Nucleation of superconductivity at a surface in a reversing magnetic field

The linearized Ginzburg–Landau operator H = −∂²/∂x² + (−i∂/∂y − A(x))² acts in the continuum half-plane, with ∂ψ/∂x = ½ψ at x = 0. The field B = A′ is −2 for 0 < x < 2 and 1 for x > 2, and A(0) = 0. Enclose E, the bottom of the spectrum.

Bounds are rounded outwards (lower ones down, upper ones up), and the least values of G and the parabolas' minima are rounded down. Gaps come from the printed numbers.

Here A = −2x and x − 6 in turn. For ψ = e^(iky)f(x), the potential for f is (A − k)², with lowest level E(k).

From above, take f = 5x − x² on 0 < x < 5, and 0 elsewhere.
x | ∫f² | ∫f′² | ∫Af² | ∫A²f²
0 to 2 | 496/15 | 62/3 | −280/3 | 6016/21
2 to 5 | 711/10 | 21 | −4257/20 | 23346/35
The best k is ⟨A⟩ ≈ −2.93936, with energy 0.4000 + 9.1536 − 8.6398, so E ≤ 0.914.

At k = −3.1, for any continuous F, expanding ∫(f′ + Ff)² ≥ 0 bounds E(k) by the least of G = F′ − F² + (A + 3.1)².
x | F | G | least
0 to 0.25 | −0.5 − 3.92x | 5.44 − 16.32x − 11.3664x² | 0.649
0.25 to 0.5 | −1.26 − 0.88x | 7.1424 − 14.6176x + 3.2256x² | 0.640
0.5 to 0.75 | −1.98 + 0.56x | 6.2496 − 10.1824x + 3.6864x² | 0.686
0.75 to 1 | −2.4 + 1.12x | 4.97 − 7.024x + 2.7456x² | 0.691
1 to 1.25 | −2.52 + 1.24x | 4.4996 − 6.1504x + 2.4624x² | 0.659
1.25 to 1.5 | −2.52 + 1.24x | 4.4996 − 6.1504x + 2.4624x² | 0.659
1.5 to 1.75 | −2.28 + 1.08x | 5.4916 − 7.4752x + 2.8336x² | 0.654
1.75 to 2 | −1.51 + 0.64x | 7.9699 − 10.4672x + 3.5904x² | 0.647
2 to 2.25 | −0.79 + 0.28x | 8.0659 − 5.3576x + 0.9216x² | 0.676
2.25 to 2.5 | −1.33 + 0.52x | 7.1611 − 4.4168x + 0.7296x² | 0.679
2.5 to 2.75 | −1.63 + 0.64x | 6.3931 − 3.7136x + 0.5904x² | 0.645
2.75 to 3 | −1.96 + 0.76x | 5.3284 − 2.8208x + 0.4224x² | 0.667
3 to 3.25 | −2.08 + 0.8x | 4.8836 − 2.472x + 0.36x² | 0.652
3.25 to 3.5 | −2.08 + 0.8x | 4.8836 − 2.472x + 0.36x² | 0.640
3.5 to 3.75 | −2.08 + 0.8x | 4.8836 − 2.472x + 0.36x² | 0.641
3.75 to 4 | −2.08 + 0.8x | 4.8836 − 2.472x + 0.36x² | 0.676
above 4 | −2.48 + 0.9x | 3.1596 − 1.336x + 0.19x² | 0.855
The boundary term has the right sign, as F(0) = −0.5 ≥ −0.5, so E(−3.1) ≥ 0.640, against an uncertified estimate of 0.779.

Outside −6.5 ≤ k ≤ 2.5, |A − k| ≥ 2.5 for 0 ≤ x ≤ 2. Any zero of A − k then has 2.5 magnetic lengths of uniform field on each side. Cut out with Neumann ends, that oscillator starts above 0.98|B|, and the potential is higher everywhere else, so E(k) ≥ 0.98. In between, E(k) − k² is a minimum of functions linear in k, so it's concave and lies above its chords. Fine step potentials bound E(k) at each node:
k | E(k) ≥ | parabola below E back to the last node (rounded) | its minimum
−6.5 | 10.258 | – | –
−3.7 | 1.032 | k² + 6.9050k + 12.8905 | 1.032 at −3.7
−3.2 | 0.789 | k² + 6.4140k + 11.0738 | 0.788 at −3.21
−3.08 | 0.778 | k² + 6.1883k + 10.3517 | 0.777 at −3.09
−3 | 0.779 | k² + 6.0925k + 10.0565 | 0.776 at −3.046
−2.7 | 0.827 | k² + 5.8600k + 9.3590 | 0.774 at −2.93
−2.1 | 0.964 | k² + 5.0283k + 7.1135 | 0.792 at −2.51
−1.6 | 0.996 | k² + 3.7640k + 4.4584 | 0.916 at −1.88
−1 | 0.999 | k² + 2.6050k + 2.6040 | 0.907 at −1.30
−0.2 | 0.999 | k² + 1.2000k + 1.1990 | 0.839 at −0.60
0.7 | 0.999 | k² − 0.5000k + 0.8590 | 0.796 at 0.25
1.6 | 0.999 | k² − 2.3000k + 2.1190 | 0.796 at 1.15
2.5 | 0.999 | k² − 4.1000k + 4.9990 | 0.796 at 2.05
The weakest stretch, −3 to −2.7, gives E ≥ 0.774.

Finite elements at k = −3.053 give E ≤ 0.778287. Adding nodes where the bound is weakest, with each E(k) bounded to five places:
nodes | weakest k | lower | gap/max abs(B) | seconds
2 | −1.49 | −15 | 7.9 | 0.5
4 | 0.75 | −2.1 | 1.4 | 0.9
7 | −0.15 | 0.27 | 0.25 | 1
11 | −3.17 | 0.750 | 0.014 | 2
16 | −3.06 | 0.77812 | 8.4e-5 | 3
17 | −3.05 | 0.778194 | 4.7e-5 | 3
With 17 nodes, the parabolas stay above the unrounded upper bound outside [−3.08, −3], so any minimizing k lies there.

At k = −3.053, ⟨x⟩ ≈ 2.59, ⟨(A − k)²⟩ ≈ 0.401 and E″ ≈ 0.98, and the regions hold 0.2491 and 0.7509 of the state (uncertified). The band dips at least 0.221 below the bulk Landau level 1.